Bounds on ground-state correlations in the periodic Anderson model on the honeycomb lattice at n = 2

Spin-½ electrons move on an infinite two-dimensional lattice with sites A and B in each cell. Each site i also has a second orbital, labelled i′. Each cell's bonds, with the far end's cell offset in brackets, are A–B, B–A(1,0), B–A(0,1). Each site has three bonds.

  H = −Σ_bonds t T_ij + Σ_sites [U₂ d_i′ + ε′ n_i′ − v T_ii′],

with T_ij = Σ_σ (c†_iσ c_jσ + h.c.), n_i = n_i↑ + n_i↓ and d_i = n_i↑ n_i↓. Here t = 1, U₂ = 8, ε′ = −2 and v = 2. There are n = 2 electrons per site, or 4 per cell, and e is the ground-state energy per site. What can be proved about ⟨d(A00′)⟩ and ⟨T(A00,A00′)⟩ and about other local means, in any ground state averaged over the translations and point symmetries of H? Sites are named by position, so B10 is site B of cell (1,0).

Bounds and proved ranges are rounded outwards (lower ends down, upper ends up), and a tiny safety margin can shift even round values. Percentages and ratios come from the printed numbers.

Averaging also over spin rotations changes none of the means bounded here. The state's expectation values (moments) have the given density, and obey four more kinds of constraint. Minimizing and maximizing a mean over all symmetric moments that do so is a semidefinite program, whose dual certifies the range.

Positivity: ⟨O†O⟩ ≥ 0 for every O on one bond, and for all linear combinations of the following. Operators are taken from windows: those of radius 0 and 1, counted in bonds, around the sites A00 B00 hold 2 and 6 sites. The largest supplies c_i; on-site c†cc. That of radius 0 supplies S_i; {n_i, n_i², S_i S_i′, c†_i c_i′}; c_i c_i; c†_i c_j; c_i c_j; ñ_i c_j; S_i c_j; c†_i c_j c_j. Here a pair i, j is a bond; ñ_i = n_i − 1; S is the spin. Adjoints and all spin components are included, and an index may be primed. These involve 936 moments and give e ≥ −5.0709.

Energy: a ground state lies below every trial state. Uncorrelated sites, filled at random so as to minimize just the on-site terms, have energy about −4.6468. A Hartree–Fock state (local spins up to 0.32 per orbital, hardly any net spin) gives e ≤ −4.7055. Separate strips holding 13/15 of the bonds, in matrix-product states of bond dimension 120, give e ≤ −4.9848. So the moments' energy is held below −4.9848.

Stationarity: ⟨[H, O]⟩ = 0 for every number-conserving O. A search among O of low degree gave 36 independent equations with no new moments, raising the bound to −5.0704. Of four simple examples, the three most violated without stationarity follow. We write P_ij = c†_i↑ c†_i↓ c_j↓ c_j↑ + h.c., X_ij = Σ_σ (c†_iσ c_jσ + h.c.) n_i,−σ, Y_ij = Σ_σ (c†_iσ c_jσ + h.c.)(n_i,−σ − n_j,−σ)², S_ij = ½ c†_i σ c_j + h.c. (σ being the Pauli matrices) and R_kij = c†_k↑ c†_k↓ (c_i↓ c_j↑ + c_j↓ c_i↑) + h.c.
O = Σ_σ c†_iσ c_jσ − h.c., with i = A00′, j = A00, gives after merging equivalent terms
  −4⟨n(A00)⟩ + 4⟨n(A00′)⟩ − 2⟨T(A00,A00′)⟩ + 8⟨X(A00′,A00)⟩ + 3⟨T(A00′,B00)⟩ = 0.
Without stationarity, the moments found at the lowest and highest ⟨d(A00′)⟩ make it −1.84 and 1.95.
O = Σ_σ n_i,−σ c†_iσ c_jσ − h.c., with i = A00′, j = A00, gives after merging equivalent terms
  8⟨d(A00′)⟩ − 2⟨n(A00) n(A00′)⟩ + 8⟨S(A00)·S(A00′)⟩ + 4⟨P(A00,A00′)⟩ + 6⟨X(A00′,A00)⟩ + 3⟨X(A00′,B00)⟩ = 0.
Without stationarity, the moments found at the lowest and highest ⟨d(A00′)⟩ make it −1.86 and 1.94.
O = Σ_σ n_i,−σ c†_iσ c_jσ − h.c., with i = A00, j = A00′, gives after merging equivalent terms
  8⟨d(A00)⟩ − 2⟨n(A00) n(A00′)⟩ + 8⟨S(A00)·S(A00′)⟩ + 4⟨P(A00,A00′)⟩ − 2⟨X(A00,A00′)⟩ − 4⟨X(A00′,A00)⟩ + 4⟨Y(A00,A00′)⟩ − 1.5⟨n(A00) T(A00′,B00)⟩ + 6⟨S(A00)·S(A00′,B00)⟩ + 3⟨R(A00,A00′,B00)⟩ = 0.
Without stationarity, the moments found at the lowest and highest ⟨d(A00′)⟩ make it 0.20 and −0.19.

Stability: the state is a ground state of H − μN for some chemical potential μ, so ⟨O†[H − μN, O]⟩ ≥ 0. This is imposed for linear combinations of one-site operators from the window of radius 0. Since μ is unknown, they have to conserve N. For Hermitian O it is the sum rule ⟨[O, [H, O]]⟩ ≥ 0:
  O = n(A00) gives 2⟨T(A00,A00′)⟩ + 3⟨T(A00,B00)⟩ ≥ 0;
  O = n(A00′) gives 2⟨T(A00,A00′)⟩ ≥ 0;
  O = d(A00) gives 2⟨X(A00,A00′)⟩ + 3⟨X(A00,B00)⟩ ≥ 0.

The table has the proved ranges as constraints are added, and then as some are weakened again.
constraints | ⟨d(A00′)⟩ | ⟨T(A00,A00′)⟩ | seconds
single bonds and energy | 0.0000 to 0.2708 | −0.008 to 1.917 | 3
positivity and energy | 0.0245 to 0.1226 | 1.167 to 1.761 | 10
+ stationarity | 0.0559 to 0.0774 | 1.322 to 1.642 | 8
+ stability | 0.0559 to 0.0771 | 1.322 to 1.642 | 10
all four, with the mean-field ceiling −4.7055 | 0.0389 to 0.1014 | 0.920 to 1.644 | 11
no energy ceiling | 0.0294 to 0.5001 | −0.001 to 1.644 | 10
no energy ceiling and no stability | 0.0000 to 0.7530 | −1.380 to 1.645 | 9
For ⟨d(A00′)⟩, stationarity narrows the range by 78%, and stability then narrows it by 1.4%. With no ceiling it is 22 times as wide, and there stability cuts 37% of the range. For ⟨T(A00,A00′)⟩, stationarity narrows the range by 46%. With no ceiling it is 5.1 times as wide, and there stability cuts 46% of the range.

With all constraints, the proved ranges are these, beside uncertified values.
mean | bonds apart | proved range | best trial state | mean field
⟨n(A00′)⟩ | 0 | 0.833 to 0.881 | 0.846 | 0.859
⟨n(A00)⟩ | 0 | 1.119 to 1.167 | 1.154 | 1.141
⟨d(A00′)⟩ | 0 | 0.0559 to 0.0771 | 0.0688 | 0.0811
⟨d(A00)⟩ | 0 | 0.247 to 0.294 | 0.267 | 0.297
⟨T(A00,A00′)⟩ | 0 | 1.322 to 1.642 | 1.601 | 1.323
⟨T(A00,B00)⟩ | 1 | 0.400 to 0.690 | 0.427 | 0.661
⟨T(A00′,B00′)⟩ | 1 | −0.385 to −0.102 | −0.289 | −0.210
⟨S(A00)·S(A00′)⟩ | 0 | −0.444 to −0.319 | −0.428 | −0.217
⟨S(A00)·S(B00)⟩ | 1 | −0.121 to 0.011 | −0.025 | −0.069
⟨S(A00′)·S(B00′)⟩ | 1 | −0.232 to 0.051 | −0.051 | −0.107
⟨n(A00) n(A00′)⟩ | 0 | 0.725 to 0.805 | 0.740 | 0.756
⟨n(A00) n(B00)⟩ | 1 | 1.135 to 1.376 | 1.301 | 1.248
⟨n(A00′) n(B00′)⟩ | 1 | 0.679 to 0.779 | 0.713 | 0.732
⟨P(A00,A00′)⟩ | 0 | 0.166 to 0.231 | 0.220 | 0.214
⟨P(A00′,B00′)⟩ | 1 | −0.016 to 0.023 | 0.002 | 0.006
⟨P(A00,B00)⟩ | 1 | −0.031 to 0.124 | 0.030 | 0.055

The sign of the spin correlation is antiferromagnetic for ⟨S(A00)·S(A00′)⟩, and left open for ⟨S(A00)·S(B00)⟩ and ⟨S(A00′)·S(B00′)⟩. The ranges prove, for instance, ⟨n(A00)⟩ > ⟨n(A00′)⟩, ⟨d(A00)⟩ > ⟨d(A00′)⟩ and ⟨n(A00) n(B00)⟩ > ⟨n(A00′) n(B00′)⟩. They exclude the mean-field value of ⟨d(A00′)⟩, ⟨d(A00)⟩ and ⟨S(A00)·S(A00′)⟩. The energy itself is known to 25% of the 0.3380 gained over the uncorrelated sites: −5.0704 ≤ e ≤ −4.9848.